Two strictly correlated electrons in a dot of 7 squares

In the continuous plane, the density ρ is constant on unit squares, listed with their lowest corners: A (1,0) 0.2, B (2,0) 0.2, C (0,1) 0.2, D (1,1) 0.9, E (2,1) 0.2, F (1,2) 0.2, G (2,2) 0.1. Pairs at distance d repel with w = 1/√(d² + 1). V is the least mean repulsion of any plan, a joint distribution of the 2 positions with density ρ.

Bounds on V are rounded outwards (lower ones down, upper ones up), and the constant κ is rounded up. Gaps come from the printed numbers.

With ∫rρ = (3.3, 2.9) and ∫r²ρ ≈ 11.33, the mean d² of a pair is at most about 2(11.33 − 19.3/2) = 3.36, which would need a fixed centre of mass. As w is falling and convex in d², V ≥ 0.478.

A plan on cell centres becomes a continuous one, with the same distances, when all particles slide together across their cells. This one gives V ≤ 0.643:
probability | cells | d² | repulsion, rounded
0.2 | AD | 1 | 0.7071
0.2 | BD | 2 | 0.5774
0.1 | CD | 1 | 0.7071
0.1 | CE | 4 | 0.4472
0.1 | DE | 1 | 0.7071
0.2 | DF | 1 | 0.7071
0.1 | DG | 2 | 0.5774

For a lower bound, take any plan and round each coordinate up or down at random, independently and without bias, to a mesh of spacing h. That adds a variance of h²/6 on average, so if w″ ≤ κ the repulsion rises by at most κh²/6 for each pair and axis, or κh²/3 in all. Here w″ peaks at d² = 1.5, and κ = 0.203 suffices. Whatever the plan, each cell's weight goes equally to its corners, giving node occupations m. So for any potential u on the nodes, the rounded plan costs at least the mesh bound, Σmu + min(repulsion − Σu), minimized over all their configurations. For h = 1, with an optimal u rounded:
y = 0, x = 1, 2, 3: m = 0.05, 0.1, 0.05; u = 0.075, 0.114, 0.039
y = 1, x = 0, 1, 2, 3: m = 0.05, 0.325, 0.375, 0.1; u = 0.075, 0.244, 0.283, 0.114
y = 2, x = 0, 1, 2, 3: m = 0.05, 0.325, 0.35, 0.075; u = 0.036, 0.205, 0.244, 0.075
y = 3, x = 1, 2, 3: m = 0.05, 0.075, 0.025; u = 0.036, 0.075, 0
Rounded down, Σmu is 0.3845 and the minimum is 0.0892, with particles at (2, 0) and (2, 2).

Finer meshes, with upper bounds from sliding plans across cells of side h (the best of which stands for V in gap/V), give
h | nodes | mesh bound | κh²/3, rounded up | V ≥ | V ≤ | gap/V | time
1 | 14 | 0.473 | 0.068 | 0.405 | 0.643 | 45% | 0.01 s
1/2 | 41 | 0.519 | 0.017 | 0.502 | 0.553 | 9.6% | 0.02 s
1/3 | 82 | 0.5263 | 0.0076 | 0.5187 | 0.5410 | 4.2% | 0.03 s
1/4 | 137 | 0.5284 | 0.0043 | 0.5241 | 0.5376 | 2.5% | 0.05 s
1/6 | 289 | 0.5306 | 0.0019 | 0.5287 | 0.5345 | 1.1% | 0.2 s
1/8 | 497 | 0.5313 | 0.0011 | 0.5302 | 0.5336 | 0.64% | 0.3 s

Averages over the finest plan (uncertified):
one electron in | its partner's position | distance
A, around (1.5, 0.5) | (1.7, 1.9) | 1.5
B, around (2.5, 0.5) | (1.3, 1.7) | 1.7
C, around (0.5, 1.5) | (2.0, 1.5) | 1.5
D, around (1.5, 1.5) | (1.8, 1.4) | 1.6
E, around (2.5, 1.5) | (1.0, 1.4) | 1.5
F, around (1.5, 2.5) | (1.6, 1.0) | 1.5
G, around (2.5, 2.5) | (1.4, 1.2) | 1.7